Delsarte–Yudin bounds for 50 particles on the sphere S⁴ with the dome-shaped repulsion max(0, 1 − (r/1.4)²)²

N = 50 classical particles lie on the unit sphere in ℝ⁵, and r is the chord between two. The energy E sums max(0, 1 − (r/1.4)²)² over all 1225 pairs, and E₀ is its minimum. Particles may coincide.

Bounds are rounded outwards (lower ones down, upper ones up). Gaps and the slack on the trial come from the printed bounds.

Write max(0, 1 − (r/1.4)²)² as f(t), with t = x·y = 1 − r²/2. The zonal polynomials of S⁴ are P₁ = t, P₂ = (5t² − 1)/4, P₃ = (7t³ − 3t)/4, P₄ = (21t⁴ − 14t² + 1)/8, P₅ = (33t⁵ − 30t³ + 5t)/8, … By the addition theorem, each structure factor S_k = 1 + (1/25) Σ_pairs P_k(t) is a sum of squares. For h = Σ c_k P_k,
E = 1250 c₀ − 25 h(1) + Σ_pairs (f − h) + 25 Σ_(k≥1) c_k S_k,
so E₀ ≥ 1250 c₀ − 25 h(1) if h ≤ f and c₁, c₂, … ≥ 0. Numerically f = 0.0965 + 0.305 P₁ + 0.398 P₂ + 0.244 P₃ + 0.00893 P₄ − 0.0736 P₅ − 0.00681 P₆ + 0.0410 P₇ + … The negative P₅ term rules out h = f.

Linear programs find h, and interval arithmetic proves h ≤ f. The dual optimum (uncertified) gives a particle w partners at each contact point t, and its first negative S_k shows the least degree worth trying next. Up to degree 1 nothing beats h = 0 noticeably.
degree | t (w) with w ≥ 0.01 | f(t) | lower bound | next S_k ≤ −0.002 (k ≤ 20) | seconds
2 | −1 (7.9), 0.167 (41.1) | 0, 0.023 | 23.0 | S₃ = −12 | 0.06
3 | −0.623 (14.6), 0.179 (32.1), 1 (2.3) | 0, 0.026, 1 | 79.307 | – | 0.06

The best of 300 descents puts the particles on 16 sites, to within r = 0.02: 2 sites holding 4 and 14 sites holding 3. Between sites t runs from −0.62 to 0.221. Its S_k start 0.0099, 0.021, 0.055, 2.5, 7.9, 2.8, 0.063. Its verified energy gives 79.307 ≤ E₀ ≤ 80.136. Random positions average 118.24, so the correlation energy (the amount that the upper bound saves) is 38.10. Relative to the correlation energy, the gap is 150% at degree 2 and 2.2% at 3.

A short certificate is exactly
h = 0.08339 + 0.2959 P₁ + 0.3848 P₂ + 0.2359 P₃,
with h ≤ f proved on 10 subintervals. It has h(1) = 0.99999 against f(1) = 1, so E₀ ≥ 79.237. Its slack on the trial is 0.899. From unrounded values, the S_k supply 66.9% of that, including S₁ (8.2%), S₂ (22.9%) and S₃ (35.8%). The table shares out the rest, assigning the trial's pairs to the nearest local minimum of f − h.
t | P₁, P₂, P₃ | f | h | pairs | share of slack
−0.622 | −0.622, 0.234, 0.045 | 0 | −0.00006 | 390 | 11.1%
0.179 | 0.179, −0.21, −0.124 | 0.02632 | 0.02627 | 781 | 21.9%
1 | 1, 1, 1 | 1.00000 | 0.99999 | 54 | 0.1%

The same h gives E₀ ≥ 0.041695N² − 0.499995N for every N.
N | lower | trial's sites × occupancy | upper
48 | 72.065 | 16×3 | 72.290
49 | 75.609 | 1×4 + 15×3 | 76.209
50 | 79.237 | 2×4 + 14×3 | 80.136
51 | 82.94 | 3×4 + 13×3 | 84.07
52 | 86.74 | 4×4 + 12×3 | 88.01

Must particles come close? If all pairs have r ≥ r₀, h ≤ f is only needed there, and degree 20 gives E ≥ 79.388 for r₀ = 0.1, E ≥ 79.692 for r₀ = 0.2 and E ≥ 81.064 for r₀ = 0.3. The last exceeds the upper bound, so every ground state has a pair with r < 0.3.